Raising a lower bound with batches of operators: 8 electrons in 6 orbitals of [O=CH···H···NO]⁻ with H1 1.33 Å from C and 1.29 Å from N

The reacting complex [O=CH···H···NO]⁻, with H1 1.33 Å from C and 1.29 Å from N, in a straight line. Bond lengths in Å: N–O6 1.20. We keep 8 electrons in 6 localized RHF/6-31G* orbitals, and freeze the other 24. Filled in the mean field: 1 = σ(H1–N), 2 = sp(N), 3 = π(N–O6), 4 = σ(H1–C). Empty: 5 = π*(N–O6), 6 = σ*(C–H1–N).

Let a_p and b_p remove an up and a down electron from orbital p, and E_pq = a_p†a_q + b_p†b_q. Then H = Σ h_pq E_pq + ½ Σ (pq|rs) (E_pq E_rs − δ_qr E_ps) is defined by these rounded integrals, with h_pq = h_qp and (pq|rs) = (qp|rs) = (rs|pq). Any others are set to zero. That can drop small repulsion integrals, apart from their mean field, which we add to h. With that and the rounding, this H is only a model of the active space. Energies are in millihartree.
h11 = −3780, h22 = −3501, h33 = −2999, h44 = −2635, h55 = −3085, h66 = −2356, h12 = −185, h14 = −158, h16 = −333, h24 = 11, h26 = −42, h35 = −450, h46 = 309
(11|11) = 775, (11|22) = 543, (11|33) = 423, (11|44) = 351, (11|55) = 544, (11|66) = 542, (22|22) = 781, (22|33) = 426, (22|44) = 235, (22|55) = 561, (22|66) = 368, (33|33) = 589, (33|44) = 216, (33|55) = 551, (33|66) = 301, (44|44) = 668, (44|55) = 239, (44|66) = 545, (55|55) = 621, (55|66) = 365, (66|66) = 624
(12|12) = 32, (13|13) = 19, (14|14) = 15, (15|15) = 46, (16|16) = 112, (23|23) = 22, (24|24) = 2, (25|25) = 60, (26|26) = 16, (35|35) = 167, (36|36) = 4, (46|46) = 115, (56|56) = 11
(11|12) = 25, (11|14) = 12, (11|16) = 110, (11|24) = −5, (11|26) = 24, (11|35) = 128, (11|46) = −100, (22|12) = 13, (22|14) = −11, (22|16) = 125, (22|24) = 15, (22|26) = −15, (22|35) = 137, (22|46) = −59, (33|12) = −11, (33|14) = −4, (33|16) = 73, (33|24) = 5, (33|26) = −11, (33|35) = −75, (33|46) = −43, (44|12) = 2, (44|14) = 7, (44|16) = −91, (44|24) = −16, (44|26) = 23, (44|35) = 29, (44|46) = 64, (55|12) = 10, (55|14) = −8, (55|16) = 116, (55|24) = 6, (55|26) = −3, (55|35) = 37, (55|46) = −57, (66|12) = 7, (66|14) = 31, (66|16) = −49, (66|24) = −15, (66|26) = 30, (66|35) = 69, (66|46) = −56
(12|16) = 9, (12|24) = −3, (12|26) = 18, (12|35) = 15, (13|15) = 28, (13|23) = 9, (13|25) = 16, (13|36) = 7, (13|45) = −2, (13|56) = 12, (14|16) = −25, (14|24) = −3, (14|26) = 5, (14|35) = −3, (14|46) = −32, (15|23) = 16, (15|25) = 29, (15|36) = 11, (15|45) = −3, (15|56) = 20, (16|24) = 8, (16|26) = −8, (16|35) = 40, (16|46) = 2, (23|25) = 35, (23|36) = 2, (23|56) = 6, (24|26) = −5, (24|46) = 3, (25|36) = 5, (25|56) = 12, (26|35) = 5, (26|46) = −8, (35|46) = −16, (36|56) = 6, (45|56) = −2

E₀ is the lowest energy of this finite-basis H for 8 electrons with total spin 0. ⟨H⟩ is linear in the moments γ_pq = ⟨E_pq⟩ and Γ(pq|rs) = ⟨E_pq E_rs⟩ − δ_qr γ_ps, the spin-free one- and two-electron reduced density matrices (RDMs). As H is real, we can take the state to be real, with γ_pq = γ_qp and Γ(pq|rs) = Γ(rs|pq) = Γ(qp|sr). Minimizing ⟨H⟩ over all values of the moments that meet a chosen set of necessary conditions is a semidefinite program, and gives a lower bound (the variational 2-RDM method, or bootstrap).

Our operators are the excitations E_pq, the triplet excitations M_pq = √6 b_p†a_q, the singlet pairs S_pq = b_q a_p + b_p a_q, the triplet pairs T_pq = √6 a_q a_p, the hole pairs S† and T†, and c_p = √2 a_p and c†. The square roots only clear fractions. Averaging a state over all directions of its spin leaves γ and Γ unchanged, so we always do so, for trial states too. Then γ and Γ determine the averages of our operators' products.

The N-representability conditions that we impose are:
- Sum rules, two for the number of electrons and one for the total spin: Σ γ_pp = 8, Σ_r Γ(pq|rr) = 7γ_pq and Σ_r Γ(pr|rq) = −2γ_pq.
- Box bounds: 0 ≤ γ_pp ≤ 2, 0 ≤ Γ(pp|qq) ≤ 4, and any other γ is within ±1 and Γ within ±2.
- ⟨A†A⟩ ≥ 0 for each single operator A above.
- The square O†O has ⟨O†O⟩ ≥ 0 for every real combination O of the operators in a chosen basis, so that their moment matrix ⟨A†B⟩ is positive semidefinite. It has a block for each type of operator, and the constant 1 counts as type E. Complete blocks give the P (S, T), Q (S†, T†) and G (E, M) conditions.

This H is small enough to diagonalize, so we do that first. To make a trial state, we take the main kets of the exact lowest state, and optimize and round their amplitudes. This trial state, which we don't normalize, gives an upper bound. In its kets, pq creates the singlet pair a_p†b_q† + a_q†b_p†, and pp creates a_p†b_p†.
ψ = 200|11 22 33 44⟩ − 39|11 22 44 55⟩ − 12|11 22 33 66⟩ − 11|22 33 44 66⟩ − 10|11 33 44 55⟩ + 7|11 22 35 44⟩ − 7|22 33 44 55⟩ − 5|16 22 35 44⟩ − 3|15 22 36 44⟩ + 2|11 22 35 46⟩ + 2|11 22 55 66⟩ + 2|12 33 44 55⟩ − 2|12 33 44 66⟩ − 2|16 22 33 44⟩ + 2|16 22 44 55⟩ + 2|22 44 55 66⟩ − |14 22 33 55⟩ − |14 22 33 66⟩ − |22 35 44 66⟩
Its energy is U ≈ −14475.244, and its correlation energy, counted from its first ket, is 54. The orbitals hold 1.99, 1.99, 1.92, 1.99, 0.08 and 0.02 electrons, each rounded separately. By the gap we mean U minus the lower bound, and by a gain or loss a rise or fall of the lower bound. We also solve with complete blocks beforehand, and use that bound and E₀ to judge our progress and decide when to stop.

We start with these operators in the basis:
Complete blocks: S†, T†
The bound is then −14679.6.

For a large molecule, one solve for each operator is too slow, so here we add batches of up to 8. A candidate is an operator or small group that would give its block a negative eigenvalue at the minimizer, and its square is that of the lowest eigenvector. In each round we shortlist up to 80 candidates, by cheap estimates that use ψ. Choices are made before rounding, and ties or very near ties are broken arbitrarily. Gains, losses and computed bounds follow from the rounded gaps, so a very small gain or loss shows as zero. Moments, matrix entries, weights and other diagnostics are each rounded from unrounded values, so they can disagree in the last digits, or show as zero when small. Numbers are computed in floating point unless they are called proved. Proved bounds are rounded outwards, and the windows between them come from the printed numbers, as do percentages. By the minimizer we mean the optimal moments, taken near their analytic centre if they aren't unique.

If a square averages to −v at the minimizer, forcing it up to zero should raise the bound by about kv²/2, where k is its stiffness. A new operator often gains more than that, since it allows other squares too. One extra solve gives the stiffness of every square: 1/k = gᵀ(∇²Φ)⁻¹g, where g is the gradient of that average with respect to the independent moments, and Φ = −μ Σ log det is the interior-point solver's barrier, summed over the blocks and scalar inequalities, at the central path's point with μ = gap/200.

Candidates can overlap, if they push the minimizer the same way. With C_ij = g_iᵀ(∇²Φ)⁻¹g_j, the overlap of two is C_ij/√(C_ii C_jj), and a batch's joint estimate is the maximum of w·v − wᵀCw/2 over weights w ≥ 0. We fill batches in several ways: by violation per operator, by estimate per operator, by whatever adds most to the joint estimate per operator, and by estimate within each of the two most promising blocks, if that gives a full batch that is new. To offset the factors √6, we divide the violations in blocks M, T and T† by 3 before comparing them. We then solve again for each batch and keep the best. The gains of single candidates and pairs are shown only for comparison, and the pairs are mostly those with the lowest and highest overlaps.

Round 1. The gap is 204.4.
The off-diagonal moments that lower the minimizer's energy most, relative to ψ, are Γ(35|53) = −0.76 (0.00 in ψ; coefficient 167 in ⟨H⟩, counting every term with this moment), γ12 = 0.32 (0.00 in ψ; coefficient −370 in ⟨H⟩), Γ(16|55) = −0.42 (−0.01 in ψ; coefficient 232 in ⟨H⟩) and Γ(16|66) = 0.71 (0.00 in ψ; coefficient −98 in ⟨H⟩).
The candidates in any of the batches:
add | lowest eigenvector of the enlarged matrix | eigenvalue −v | eigenvector's square in ψ | k | kv²/2 | gain
E16, E66 | 0.7 E16 − 0.7 E66 | −0.66 | 0.018 | 680 | 148 | 109.6
M16, M66 | 0.7 M66 + 0.7 M16 | −2.1 | 0.01 | 100 | 221 | 121.7
M26, M66 | 0.7 M26 − 0.7 M66 | −1.3 | <0.01 | 84 | 71 | 57.4
M56, M65 | 0.8 M56 − 0.6 M65 | −2.8 | 0.12 | 2.3 | 9.0 | 7.4
S15, S25, S56 | 0.8 S56 + 0.5 S15 − 0.3 S25 | −0.61 | 0.023 | 590 | 110 | 68.2
S15, S56 | 0.8 S56 + 0.5 S15 | −0.48 | 0.020 | 470 | 54 | 46.0
S16, S66 | 0.7 S16 − 0.7 S66 | −1.4 | 0.02 | 240 | 235 | 133.7
S55, S66 | 0.8 S66 + 0.7 S55 | −2.1 | 0.09 | 4.8 | 11 | 6.5
Some pairs of them:
one | other | overlap | gain from both
E16, E66 | S15, S25, S56 | −0.09 | 118.4
E16, E66 | S16, S66 | 0.93 | 133.7
M26, M66 | S15, S56 | −0.41 | 115.4
M56, M65 | S55, S66 | 0.99 | 7.4
The batches:
filled by | candidates | sum of estimates | joint estimate | gain
most violated | S55, S66; M56, M65; M16, M66; E16, E66 | 389.0 | 250 | 124.8
highest estimates | S16, S66; M16, M66; E16, E66; S15, S56 | 658 | 322 | 133.7
best joint estimate | S16, S66; S15, S25, S56; M26, M66 | 416 | 504 | 135.0
We keep M26, M66, S15, S16, S25, S56 and S66.

The dual solution is a certificate: it writes ⟨H⟩ as the bound plus nonnegative terms, such as weighted squares. A term's slack is its value in ψ, so the slacks add up to the gap and show where the bound, or ψ, falls short. In a tight certificate, an operator's square can therefore have a large weight only if the operator nearly annihilates ψ. A certificate's split into squares isn't unique, so squares that we quote in different places can come from different splits.

Round 2. The gap is 69.4.
Terms with most slack, taking at most one from each block: the square of S11† + 0.8 S44† + 0.4 S66† + 0.31 S22† + … with weight 55 has 22; the square of T13† + 0.54 T34† + 0.21 T36† − 0.21 T15† + … with weight 83 has 13.
The candidates in any of the batches:
add | eigenvector | −v | in ψ | k | kv²/2 | gain
E16, E35, E53, E61 | 0.7 E16 + 0.7 E35 + 0.3 E53 + 0.2 E61 | −0.27 | 0.10 | 430 | 16 | 18.7
E56, E65 | 0.7 E56 + 0.7 E65 | −1.8 | 0.05 | 11 | 18 | 7.3
M16 | 0.7 M26 − 0.6 M66 − 0.3 M16 | −0.0054 | 0.0042 | 770 | <0.1 | 0.0
M35 | 0.8 M66 − 0.6 M35 − 0.1 M26 | −0.22 | 0.080 | 210 | 5.1 | 5.4
M56, M65 | 0.7 M56 − 0.7 M65 | −5.5 | 0.15 | 1.2 | 18 | 7.5
S12 | 0.7 S16 − 0.7 S66 + 0.1 S12 | −0.017 | 0.031 | 4500 | 0.7 | 1.6
S14 | 0.7 S16 − 0.7 S66 + 0.1 S14 | −0.015 | 0.032 | 3000 | 0.3 | 1.3
S26 | 0.8 S16 − 0.5 S66 − 0.3 S26 | −0.0070 | 0.012 | 3700 | 0.1 | 0.7
S33 | 0.9 S66 − 0.2 S16 − 0.2 S33 | −0.12 | 0.19 | 150 | 1.1 | 4.0
S35 | 0.7 S35 − 0.6 S66 + 0.4 S16 | −0.042 | 0.017 | 150 | 0.1 | 0.5
S36 | 0.7 S36 + 0.7 S56 + 0.2 S15 + … | −0.21 | 0.010 | 430 | 9.5 | 7.8
S44 | 0.8 S66 − 0.6 S16 + 0.1 S44 | −0.027 | 0.021 | 2800 | 1.0 | 2.7
S55 | 0.7 S66 + 0.7 S55 + 0.04 S16 | −3.6 | 0.10 | 2.8 | 18 | 7.9
Some pairs of them:
one | other | overlap | gain from both
E16, E35, E53, E61 | S44 | −0.28 | 24.0
E56, E65 | M56, M65 | 1.00 | 7.5
M56, M65 | S55 | 1.00 | 9.0
S33 | S44 | 0.18 | 7.2
The batches:
filled by | candidates | sum of estimates | joint estimate | gain
most violated | S55; M56, M65; E56, E65; S36; S33; M35 | 69.7 | 27 | 16.2
highest estimates | S55; S36; M56, M65; E56, E65; M35; S33 | 69.7 | 27 | 16.2
best joint estimate | S55; S36; E16, E35, E53, E61; S14; M16 | 43.8 | 52 | 37.2
block S only | S55; S36; S33; S44; S12; S14; S35; S26 | 30.8 | 28 | 22.2
We keep E16, E35, E53, E61, M16, S14, S36 and S55.

Round 3. The gap is 32.2.
Terms with most slack: the square of S44† + 0.61 S11† + 0.29 S22† − 0.28 S12† + … with weight 98 has 10; the square of T34† + 0.31 T15† + 0.27 T45† + 0.2 T36† + … with weight 85 has 3.6.
Off the diagonal, the energy is lowered most by γ35 = 0.087 (0.054 in ψ; coefficient −900 in ⟨H⟩), γ16 = 0.011 (−0.023 in ψ; coefficient −666 in ⟨H⟩), Γ(46|46) = −0.30 (−0.12 in ψ; coefficient 115 in ⟨H⟩) and γ46 = −0.030 (0.001 in ψ; coefficient 618 in ⟨H⟩).
The candidates in any of the batches:
add | eigenvector | −v | in ψ | k | kv²/2 | gain
1 | E35 + 0.2 E53 + 0.2 E16 − 0.1 + … | −0.011 | 0.0071 | 8600 | 0.5 | 0.9
E11 | E35 + 0.2 E53 + 0.1 E16 − 0.06 E11 + … | −0.012 | 0.0076 | 7900 | 0.6 | 1.0
E14 | 0.8 E16 + 0.6 E14 + 0.3 E35 + 0.1 E61 + … | −0.017 | 0.013 | 2800 | 0.4 | 1.5
E22 | E35 + 0.2 E53 + 0.1 E16 − 0.05 E22 + … | −0.011 | 0.0068 | 8000 | 0.5 | 0.9
E33 | 0.9 E35 + 0.2 E16 + 0.2 E53 − 0.06 E33 + … | −0.012 | 0.0079 | 8600 | 0.6 | 1.1
E44 | 0.9 E35 + 0.3 E16 + 0.2 E53 − 0.06 E44 + … | −0.012 | 0.010 | 8300 | 0.6 | 1.1
E46 | 0.7 E46 − 0.6 E35 − 0.2 E53 − 0.2 E16 + … | −0.085 | 0.030 | 410 | 1.5 | 3.0
E46, E64 | 0.7 E46 − 0.6 E35 − 0.2 E53 + 0.2 E64 + … | −0.17 | 0.058 | 250 | 3.6 | 6.4
E55 | E16 + 0.2 E55 − 0.1 E35 + 0.1 E61 + … | −0.015 | 0.017 | 3400 | 0.4 | 1.1
E64 | 0.9 E35 + 0.3 E16 + 0.2 E53 − 0.1 E64 + … | −0.042 | 0.040 | 1800 | 1.6 | 3.2
M11 | 0.6 M66 + 0.5 M11 + 0.5 M16 + 0.4 M26 | −0.014 | 0.0052 | 1200 | 0.1 | 0.4
M15, M25, M56 | 0.7 M56 − 0.6 M25 − 0.3 M15 | −0.29 | 0.032 | 31 | 1.3 | 2.3
M25, M56 | 0.7 M56 − 0.7 M25 | −0.25 | 0.030 | 23 | 0.7 | 0.8
M46 | 0.7 M66 + 0.6 M46 + 0.3 M16 | −0.12 | 0.011 | 15 | 0.1 | 0.4
M61 | 0.8 M16 − 0.5 M26 + 0.3 M66 − 0.1 M61 | −0.076 | 0.044 | 500 | 1.4 | 3.4
M62 | 0.6 M66 + 0.6 M16 − 0.6 M26 + 0.06 M62 | −0.017 | 0.023 | 2000 | 0.3 | 0.6
M64 | 0.8 M66 + 0.6 M16 − 0.2 M26 + 0.06 M64 | −0.023 | 0.030 | 1000 | 0.3 | 0.7
S11 | 0.9 S66 + 0.4 S55 + 0.1 S11 − 0.09 S14 + … | −0.068 | 0.064 | 560 | 1.3 | 2.7
S26 | 0.7 S26 + 0.6 S55 + 0.4 S66 + 0.3 S16 + … | −0.10 | 0.068 | 84 | 0.4 | 0.7
S33 | 0.7 S55 + 0.6 S66 + 0.4 S16 + 0.1 S33 + … | −0.048 | 0.031 | 190 | 0.2 | 0.3
S44 | 0.9 S66 + 0.3 S55 + 0.1 S44 − 0.1 S16 + … | −0.082 | 0.071 | 590 | 2.0 | 4.3
S46 | 0.7 S46 − 0.6 S66 − 0.3 S55 − 0.08 S16 + … | −0.12 | 0.036 | 35 | 0.3 | 0.5
Some pairs of them:
one | other | overlap | gain from both
1 | E11 | 0.99 | 1.1
1 | E22 | 1.00 | 1.0
E11 | E22 | 0.99 | 1.1
M25, M56 | M61 | −0.27 | 4.4
The batches:
filled by | candidates | sum of estimates | joint estimate | gain
most violated | S46; S26; E46; S44; S11; S33; E64; M46 | 7.4 | 4.9 | 15.7
highest estimates | S44; E46, E64; M61; S11; E33; E44; E11 | 10.1 | 7.1 | 16.7
best joint estimate | S44; E64; M61; M25, M56; E55; E46; E44 | 8.2 | 8.4 | 14.3
block E only | E46, E64; E33; E44; E11; 1; E22; E14 | 6.8 | 5.8 | 11.9
block M only | M61; M15, M25, M56; M62; M64; M11; M46 | 3.5 | 3.9 | 7.9
We keep E11, E33, E44, E46, E64, M61, S11 and S44. To see why E11 and E44 go together, note that E11|11 22 33 44⟩ = E44|11 22 33 44⟩. So this ket of ψ is annihilated by E11 − E44. Its square averages to 0.034 in ψ, against 4.0 for E11 alone. The new certificate has E44 in the square of E16 + 0.46 E11 − 0.31 E44 + 0.09 E61 + …, with weight 169, and its cross terms with E44 supply −114 of the coefficient −182 of Γ(16|44) in ⟨H⟩.

Round 4. The gap is 15.48.
The candidates in any of the batches:
add | eigenvector | −v | in ψ | k | kv²/2 | gain
1 | 0.6 E16 + 0.5 E35 − 0.3 E44 + 0.5 + … | −0.0035 | 0.0045 | 62000 | 0.38 | 0.74
E22 | 0.7 E16 + 0.4 E35 − 0.3 E44 + 0.3 E22 + … | −0.0043 | 0.0069 | 18000 | 0.17 | 0.39
E25, E56 | 0.7 E25 + 0.7 E56 | −0.071 | 0.011 | 280 | 0.71 | 0.76
E41 | 0.7 E46 + 0.6 E41 + 0.2 E16 + 0.2 E35 + … | −0.012 | 0.0051 | 9000 | 0.65 | 1.18
E55 | 0.8 E16 − 0.3 E44 + 0.3 E55 + 0.3 E11 + … | −0.0084 | 0.0094 | 5700 | 0.20 | 0.82
E62 | 0.8 E16 + 0.5 E46 + 0.2 E11 − 0.05 E62 + … | −0.0046 | 0.0072 | 30000 | 0.32 | 0.56
E66 | 0.9 E35 + 0.4 E66 + 0.2 E46 + 0.2 E53 + … | −0.011 | 0.0050 | 6400 | 0.39 | 0.95
M25, M56 | 0.7 M56 − 0.7 M25 | −0.25 | 0.030 | 33 | 1.0 | 1.08
S12 | S66 + 0.1 S55 − 0.1 S16 − 0.09 S12 + … | −0.015 | 0.019 | 4000 | 0.45 | 1.06
S13 | 0.8 S36 + 0.6 S56 + 0.1 S15 + 0.05 S13 + … | −0.0046 | 0.011 | 6800 | 0.07 | 0.13
S22 | 0.9 S66 + 0.3 S55 + 0.3 S16 + 0.05 S22 + … | −0.010 | 0.032 | 3400 | 0.17 | 0.38
S24 | S66 + 0.1 S55 − 0.1 S16 − 0.04 S24 + … | −0.0026 | 0.014 | 7800 | 0.03 | 0.13
S26 | 0.8 S26 + 0.6 S55 + 0.1 S16 + 0.1 S66 + … | −0.11 | 0.069 | 85 | 0.51 | 0.90
S33 | 0.7 S55 + 0.5 S66 + 0.4 S16 + 0.2 S33 + … | −0.054 | 0.015 | 620 | 0.90 | 0.75
S35 | 0.7 S66 + 0.7 S35 + 0.06 S11 + 0.06 S44 + … | −0.15 | 0.008 | 66 | 0.74 | 0.66
S46 | 0.7 S46 − 0.5 S16 + 0.4 S66 − 0.3 S55 + … | −0.027 | 0.020 | 150 | 0.05 | 0.29
Some pairs of them:
one | other | overlap | gain from both
E25, E56 | M25, M56 | 0.97 | 1.08
E55 | M25, M56 | −0.18 | 1.97
M25, M56 | S26 | 0.98 | 1.13
S12 | S33 | −0.19 | 1.93
The batches:
filled by | candidates | sum of estimates | joint estimate | gain
most violated | S35; S26; S33; M25, M56; E25, E56; S46 | 3.91 | 2.2 | 2.77
highest estimates | S33; S35; E41; S26; M25, M56; S12; E66 | 4.64 | 4.2 | 5.55
best joint estimate | S33; E41; S12; S26; 1; M25, M56; S35 | 4.63 | 4.1 | 5.34
block S only | S33; S35; S26; S12; S22; S13; S46; S24 | 2.92 | 2.7 | 5.07
block E only | E41; E66; 1; E25, E56; E62; E55; E22 | 2.82 | 2.0 | 4.75
We keep E41, E66, M25, M56, S12, S26, S33 and S35. The new certificate has E66 in the square of E35 − 0.27 E16 + 0.19 E46 + 0.17 E53 + 0.14 E66 + …, with weight 165, and its cross terms with E66 supply 54 of the coefficient 138 of Γ(35|66) in ⟨H⟩.

Round 5. The gap is 9.93.
Terms with most slack: the square of S22† + 0.83 S11† + 0.54 S44† − 0.51 S24† + … with weight 69 has 1.7; the square of E16 + 0.49 E35 + 0.45 E41 + 0.4 E11 + … with weight 167 has 1.2; the square of S66 − 0.54 S16 + 0.07 S44 + 0.06 S11 + … with weight 130 has 0.8.
Off the diagonal, the energy is lowered most by γ46 = −0.010 (0.001 in ψ; coefficient 618 in ⟨H⟩), Γ(16|16) = −0.15 (−0.11 in ψ; coefficient 112 in ⟨H⟩), Γ(16|22) = −0.066 (−0.047 in ψ; coefficient 250 in ⟨H⟩) and Γ(16|55) = −0.026 (−0.009 in ψ; coefficient 232 in ⟨H⟩).
The candidates in any of the batches:
add | eigenvector | −v | in ψ | k | kv²/2 | gain
1 | 0.5 E16 − 0.4 E46 − 0.3 E66 + 0.6 + … | −0.0030 | 0.0021 | 64000 | 0.29 | 0.87
E14 | 0.7 E41 − 0.6 E14 + 0.2 E46 − 0.2 E16 + … | −0.0072 | 0.0024 | 12000 | 0.31 | 0.56
E21 | 0.8 E46 − 0.6 E21 + 0.2 E66 − 0.1 E41 + … | −0.0082 | 0.0036 | 1100 | 0.04 | 0.12
E22 | 0.8 E16 − 0.3 E44 + 0.3 E46 + 0.3 E22 + … | −0.0019 | 0.0035 | 25000 | 0.05 | 0.17
E24 | 0.8 E16 + 0.6 E24 + 0.2 E41 + 0.09 E11 + … | −0.0072 | 0.0031 | 1200 | 0.03 | 0.16
E26 | 0.8 E26 − 0.5 E46 − 0.4 E35 − 0.1 E66 + … | −0.0080 | 0.0024 | 2700 | 0.09 | 0.29
E42 | 0.7 E41 + 0.5 E46 − 0.4 E42 + 0.2 E16 + … | −0.0020 | 0.0054 | 8900 | 0.02 | 0.08
E55 | 0.6 E46 + 0.4 E66 − 0.4 E16 − 0.4 E55 + … | −0.013 | 0.0082 | 1600 | 0.14 | 0.59
E62 | 0.7 E46 + 0.5 E16 + 0.4 E41 − 0.03 E62 + … | −0.0019 | 0.0040 | 57000 | 0.10 | 0.30
M33 | 0.8 M66 − 0.5 M33 − 0.1 M26 + 0.08 M16 + … | −0.010 | 0.0074 | 1800 | 0.09 | 0.21
M45 | 0.8 M56 + 0.6 M45 + 0.05 M25 | −0.020 | 0.029 | 24 | <0.01 | 0.01
M55 | 0.9 M66 + 0.4 M55 − 0.09 M26 + … | −0.010 | 0.0048 | 2200 | 0.11 | 0.37
S22 | 0.8 S55 + 0.6 S66 + 0.2 S16 + 0.06 S22 + … | −0.014 | 0.0085 | 2900 | 0.28 | 0.45
S24 | S66 − 0.2 S16 + 0.1 S55 − 0.05 S24 + … | −0.0048 | 0.010 | 6200 | 0.07 | 0.28
S46 | 0.6 S46 + 0.5 S66 − 0.5 S55 − 0.3 S16 + … | −0.020 | 0.0091 | 110 | 0.02 | 0.22
Some pairs of them:
one | other | overlap | gain from both
E21 | E24 | 0.91 | 0.16
E42 | M55 | −0.33 | 0.47
E62 | M55 | 0.11 | 0.61
M45 | S46 | 0.96 | 0.23
The batches:
filled by | candidates | sum of estimates | joint estimate | gain
most violated | S46; S22; E55; E21; E26; E24; E14; M45 | 0.91 | 0.71 | 2.18
highest estimates | E14; 1; S22; E55; E62; M55; M33; E26 | 1.41 | 1.2 | 2.95
best joint estimate | E14; S22; 1; M55; E22; S24; M33; E42 | 1.22 | 1.4 | 2.68
block E only | E14; 1; E55; E62; E26; E22; E21; E24 | 1.05 | 0.70 | 2.65
We keep the constant, E14, E26, E55, E62, M33, M55 and S22.

Round 6. The gap is 6.98.
Terms with most slack: the square of S16† + 0.98 S26† + 0.27 S12† + 0.26 S11† + … with weight 74 has 0.9; the square of E16 − 0.66 E44 + 0.56 E41 + 1.57 + … with weight 145 has 0.8.
Off the diagonal, the energy is lowered most by γ46 = −0.005 (0.001 in ψ; coefficient 618 in ⟨H⟩), Γ(16|16) = −0.136 (−0.109 in ψ; coefficient 112 in ⟨H⟩), Γ(16|22) = −0.057 (−0.047 in ψ; coefficient 250 in ⟨H⟩) and Γ(16|35) = −0.087 (−0.066 in ψ; coefficient 80 in ⟨H⟩).
The candidates in any of the batches:
add | eigenvector | −v | in ψ | k | kv²/2 | gain
E12 | 0.8 E16 − 0.3 E44 − 0.2 E12 + 0.4 + … | −0.00056 | 0.0023 | 110000 | 0.02 | 0.13
E13, E23, E31, E32 | 0.8 E23 + 0.4 E13 − 0.3 E32 − 0.2 E31 | −0.0029 | 0.0021 | 16000 | 0.07 | 0.11
E21 | 0.6 E46 + 0.5 E16 − 0.3 E21 + 0.3 + … | −0.00094 | 0.0022 | 28000 | 0.01 | 0.18
E24 | 0.6 E41 + 0.6 E24 + 0.4 E16 − 0.3 E14 + … | −0.0025 | 0.0024 | 12000 | 0.04 | 0.16
E42 | 0.6 E41 − 0.5 E42 − 0.4 E14 − 0.3 E16 + … | −0.0023 | 0.0030 | 24000 | 0.06 | 0.17
E45, E56 | 0.7 E56 − 0.7 E45 | −0.0074 | 0.0092 | 340 | 0.01 | 0.01
M21 | 0.9 M66 + 0.4 M55 − 0.3 M21 − 0.1 M33 + … | −0.0018 | 0.0062 | 16000 | 0.03 | 0.06
M35 | 0.7 M66 + 0.5 M55 − 0.4 M33 − 0.2 M35 + … | −0.0055 | 0.0044 | 3100 | 0.05 | 0.12
M35, M53 | 0.7 M35 + 0.6 M16 − 0.3 M26 − 0.2 M53 + … | −0.038 | 0.0071 | 150 | 0.11 | 0.27
M44 | 0.7 M66 + 0.6 M44 + 0.3 M16 − 0.3 M26 + … | −0.0021 | 0.0034 | 4900 | 0.01 | 0.05
M45 | 0.8 M56 + 0.6 M45 − 0.1 M25 | −0.030 | 0.026 | 43 | 0.02 | 0.02
M46, M64 | 0.8 M46 + 0.6 M55 + 0.1 M33 − 0.1 M66 + … | −0.0091 | 0.0039 | 510 | 0.02 | 0.06
M52 | 0.8 M25 − 0.5 M56 − 0.05 M52 | −0.0052 | 0.014 | 790 | 0.01 | 0.01
M53 | 0.7 M66 + 0.4 M16 − 0.4 M33 − 0.04 M53 + … | −0.0047 | 0.0043 | 4700 | 0.05 | 0.11
S46 | 0.7 S55 − 0.6 S46 + 0.2 S26 + 0.2 S16 + … | −0.023 | 0.0087 | 110 | 0.03 | 0.08
Some pairs of them:
one | other | overlap | gain from both
E12 | E24 | −0.21 | 0.31
E24 | M53 | −0.09 | 0.29
E45, E56 | M45 | 0.98 | 0.02
M45 | S46 | 0.99 | 0.08
The batches:
filled by | candidates | sum of estimates | joint estimate | gain
most violated | S46; M45; M35, M53; E45, E56; E24; E42 | 0.27 | 0.20 | 0.55
highest estimates | E42; M35, M53; E24; S46; M21; M45; E12 | 0.31 | 0.25 | 0.65
best joint estimate | E42; M35; M53; S46; E21; E12; M52; E24 | 0.27 | 0.22 | 0.71
block M only | M35, M53; M21; M45; M46, M64; M52; M44 | 0.20 | 0.18 | 0.49
block E only | E42; E24; E12; E13, E23, E31, E32; E21 | 0.20 | 0.15 | 0.45
We keep E12, E21, E24, E42, M35, M52, M53 and S46. Since E12 puts an electron into the nearly full σ(H1–N), it nearly annihilates ψ, and its square averages to only 0.011 there.

Round 7. The gap is 6.27.
The candidates in any of the batches:
add | eigenvector | −v | in ψ | k | kv²/2 | gain
E13, E31, E34, E56 | 0.8 E56 + 0.4 E31 − 0.3 E13 − 0.2 E34 | −0.010 | 0.012 | 3800 | 0.19 | 0.31
E13, E31, E56 | 0.9 E56 + 0.4 E31 − 0.3 E13 | −0.0057 | 0.012 | 9100 | 0.15 | 0.20
E31, E34, E56 | 0.9 E56 + 0.3 E31 − 0.2 E34 | −0.0077 | 0.013 | 4000 | 0.12 | 0.19
M15, M36, M51 | 0.8 M25 + 0.4 M36 + 0.4 M15 − 0.2 M56 + … | −0.015 | 0.0066 | 4200 | 0.47 | 0.68
M21 | 0.8 M66 + 0.4 M55 − 0.3 M35 − 0.2 M21 + … | −0.0010 | 0.0036 | 18000 | 0.01 | 0.03
M22 | 0.7 M22 − 0.5 M66 − 0.3 M16 + 0.3 M33 + … | −0.0020 | 0.0028 | 5200 | 0.01 | 0.03
M44 | 0.7 M66 + 0.5 M44 + 0.3 M16 − 0.3 M26 + … | −0.0016 | 0.0019 | 15000 | 0.02 | 0.05
M45 | M25 + 0.2 M45 − 0.2 M56 − 0.06 M52 | −0.0011 | 0.0034 | 4900 | <0.01 | 0.01
M46 | 0.8 M35 + 0.5 M46 + 0.2 M55 + 0.2 M16 + … | −0.013 | 0.0077 | 200 | 0.02 | 0.02
Some pairs of them:
one | other | overlap | gain from both
E13, E31, E34, E56 | M21 | −0.08 | 0.37
E13, E31, E34, E56 | M46 | 0.69 | 0.33
E31, E34, E56 | M21 | −0.12 | 0.24
E31, E34, E56 | M46 | 0.72 | 0.20
The batches:
filled by | candidates | sum of estimates | joint estimate | gain
most violated | M46; E31, E34, E56; M15, M36, M51; M22 | 0.62 | 0.56 | 0.84
highest estimates | M15, M36, M51; E13, E31, E34, E56; M44 | 0.68 | 0.70 | 1.12
best joint estimate | M15, M36, M51; E13, E31, E56; M46; M22 | 0.65 | 0.69 | 1.01
block M only | M15, M36, M51; M44; M46; M22; M21; M45 | 0.53 | 0.48 | 0.77
We keep E13, E31, E34, E56, M15, M36, M44 and M51.

Round 8. The gap is 5.15.
Slack in each block or other part of the certificate, leaving out any that rounds to zero: E 2.5, M 0.3, S 0.4, S† 1.6, T† 0.4.
Off the diagonal, the energy is lowered most by γ46 = −0.003 (0.001 in ψ; coefficient 618 in ⟨H⟩), Γ(16|22) = −0.057 (−0.047 in ψ; coefficient 250 in ⟨H⟩), Γ(16|35) = −0.093 (−0.066 in ψ; coefficient 80 in ⟨H⟩) and Γ(16|16) = −0.126 (−0.109 in ψ; coefficient 112 in ⟨H⟩).
The candidates in any of the batches:
add | eigenvector | −v | in ψ | k | kv²/2 | gain
E25 | 0.8 E56 − 0.5 E13 + 0.4 E31 − 0.1 E25 + … | −0.00011 | 0.010 | 67000 | <0.01 | 0.00
E32 | 0.8 E56 − 0.5 E13 + 0.4 E31 + 0.05 E32 + … | −0.00021 | 0.010 | 69000 | <0.01 | 0.01
E36 | 0.7 E56 + 0.5 E36 − 0.4 E13 + 0.4 E31 + … | −0.0011 | 0.0079 | 17000 | 0.01 | 0.02
E43 | 0.8 E56 − 0.4 E13 + 0.4 E31 + 0.2 E43 + … | −0.00053 | 0.011 | 33000 | <0.01 | 0.01
E45 | 0.8 E56 − 0.5 E13 + 0.4 E31 + 0.09 E45 + … | −0.000045 | 0.010 | 54000 | <0.01 | 0.00
E51 | 0.8 E56 − 0.5 E13 + 0.4 E31 + 0.023 E51 + … | −0.0010 | 0.010 | 69000 | 0.03 | 0.06
E63 | 0.8 E56 − 0.5 E13 + 0.4 E31 + 0.006 E63 + … | −0.000078 | 0.010 | 75000 | <0.01 | 0.00
E65 | 0.7 E13 − 0.6 E56 − 0.3 E31 + 0.2 E65 + … | −0.0044 | 0.0072 | 18000 | 0.17 | 0.25
M14 | 0.6 M66 + 0.5 M44 + 0.4 M35 + 0.2 M14 + … | −0.00060 | 0.0023 | 20000 | <0.01 | 0.00
M21 | 0.8 M66 + 0.5 M55 + 0.2 M44 − 0.2 M21 + … | −0.00052 | 0.0026 | 26000 | <0.01 | 0.02
M23 | 0.9 M25 + 0.4 M15 + 0.2 M36 − 0.1 M23 + … | −0.00028 | 0.0020 | 76000 | <0.01 | 0.01
M42 | 0.9 M35 + 0.4 M16 − 0.2 M53 − 0.06 M42 + … | −0.000088 | 0.0018 | 19000 | <0.01 | 0.00
M45 | 0.9 M25 + 0.3 M15 + 0.3 M45 − 0.06 M52 + … | −0.00069 | 0.0011 | 12000 | <0.01 | 0.01
M46, M64 | 0.7 M46 − 0.7 M35 + 0.1 M53 − 0.09 M26 + … | −0.024 | 0.0017 | 200 | 0.06 | 0.08
M54 | 0.6 M25 + 0.6 M15 + 0.5 M36 + 0.02 M54 + … | −0.0010 | 0.0052 | 12000 | 0.01 | 0.02
M63 | 0.8 M25 + 0.6 M15 + 0.3 M36 − 0.024 M63 + … | −0.0026 | 0.0028 | 36000 | 0.12 | 0.18
M65 | 0.8 M25 + 0.5 M15 + 0.3 M36 − 0.09 M65 + … | −0.0018 | 0.0040 | 21000 | 0.03 | 0.08
S24 | 0.8 S66 − 0.4 S16 − 0.4 S55 − 0.022 S24 + … | −0.0010 | 0.0056 | 17000 | 0.01 | 0.05
Some pairs of them:
one | other | overlap | gain from both
E25 | M23 | 0.04 | 0.02
E32 | E63 | 0.95 | 0.02
E51 | E63 | 0.92 | 0.07
M45 | M54 | −0.39 | 0.05
The batches:
filled by | candidates | sum of estimates | joint estimate | gain
most violated | E65; M46, M64; E36; S24; E51; M63; M65 | 0.43 | 0.29 | 0.77
highest estimates | E65; M63; M65; E51; M46, M64; E36; S24 | 0.43 | 0.29 | 0.77
best joint estimate | E65; M63; M46, M64; M65; M45; M42; S24 | 0.39 | 0.29 | 0.66
block M only | M63; M65; M46, M64; M54; M14; M21; M23 | 0.22 | 0.19 | 0.41
block E only | E65; E51; E36; E43; E32; E25; E63; E45 | 0.21 | 0.18 | 0.43
We keep E36, E51, E65, M46, M63, M64, M65 and S24.

With 63 operators added, the bound is −14479.62 and the gap is 4.38. We stop here, because little is left to gain in this way.

To judge what completing one block would gain, we can add up kv²/2 over the negative eigenvectors that it would have at the last minimizer:
block | lowest eigenvalue | Σ kv²/2 | gain
E | −0.0035 | 0.13 | 0.22
M | −0.011 | 0.20 | 0.40
S | 0 | 0 | 0.00
T | 0.012 | 0 | 0.00
Completing every block, which gives all of P, Q and G, would leave a gap of 3.70. Adding the T1 and T2 conditions as well, ⟨O†O + OO†⟩ ≥ 0 for every cubic O, would leave 0.567.

Call an orbital full if it holds over 1.5 electrons in ψ, empty if under 0.5, and otherwise half-full. This is what the bound loses when a whole class of operators is taken out of the basis, leaving aside the constant and any linear operators:
block | takes electrons from | puts them into | operators | loss
E | full | full | 12 | 4.55
E | empty | full | 5 | 31.1
E | full | empty | 5 | 30.2
E | empty | empty | 4 | 1.55
M | empty | full | 7 | 1.80
M | full | full | 2 | 0.19
M | full | empty | 6 | 1.77
M | empty | empty | 4 | 0.51
S | full, full | – | 7 | 2.54
S | empty, full | – | 7 | 0.30
S | empty, empty | – | 3 | 2.54
S† | – | full, full | 10 | 76.9
S† | – | empty, full | 8 | 63.2
S† | – | empty, empty | 3 | 14.10
T† | – | full, full | 6 | 8.30
T† | – | empty, full | 8 | 9.39
T† | – | empty, empty | 1 | 0.08

The sum-of-squares certificate for the conditions that we chose, rounded to rational numbers and verified in exact arithmetic, proves E₀ ≥ −14479.63. These are some of its main squares:
weight | operator | slack
238 | E16 − 0.52 E44 − 0.47 E66 + 1.67 + … | 0.60
170 | E35 + 0.19 E53 − 0.14 E33 + 0.14 E66 + … | 0.35
157 | S44† + 0.31 S11† + 0.28 S14† − 0.16 S16† + … | 0.20
128 | S66 − 0.19 S16 + 0.09 S46 + 0.07 S44 + … | 0.37
83 | S33† − 0.41 S35† + 0.18 S55† + 0.06 S16† + … | 0.03
20 | M35 + 0.57 M16 + 0.32 M33 − 0.19 M53 + … | 0.03
Since E16 puts an electron into the nearly full σ(H1–N), it nearly annihilates ψ, and its square averages to only 0.0093 there.
Note that E35|11 22 44 55⟩ = E53|11 22 33 44⟩. These kets have amplitudes −39 and 200 in ψ, so they cancel in E35 + 0.2 E53. Its square averages to 0.0085 in ψ, against 0.081 for E35 alone.
Note that S66|11 22 33 66⟩ = S44|11 22 33 44⟩. These kets have amplitudes −12 and 200 in ψ, so they cancel in S66 + 0.06 S44. Its square averages to 0.013 in ψ, against 0.027 for S66 alone.

With the trial state, we have proved −14479.63 ≤ E₀ ≤ −14475.24, a window of 4.39, or 8.1% of ψ's correlation energy. Our earlier diagonalization gave E₀ ≈ −14475.80, so the lower bound is off by 3.83 and the upper by 0.56.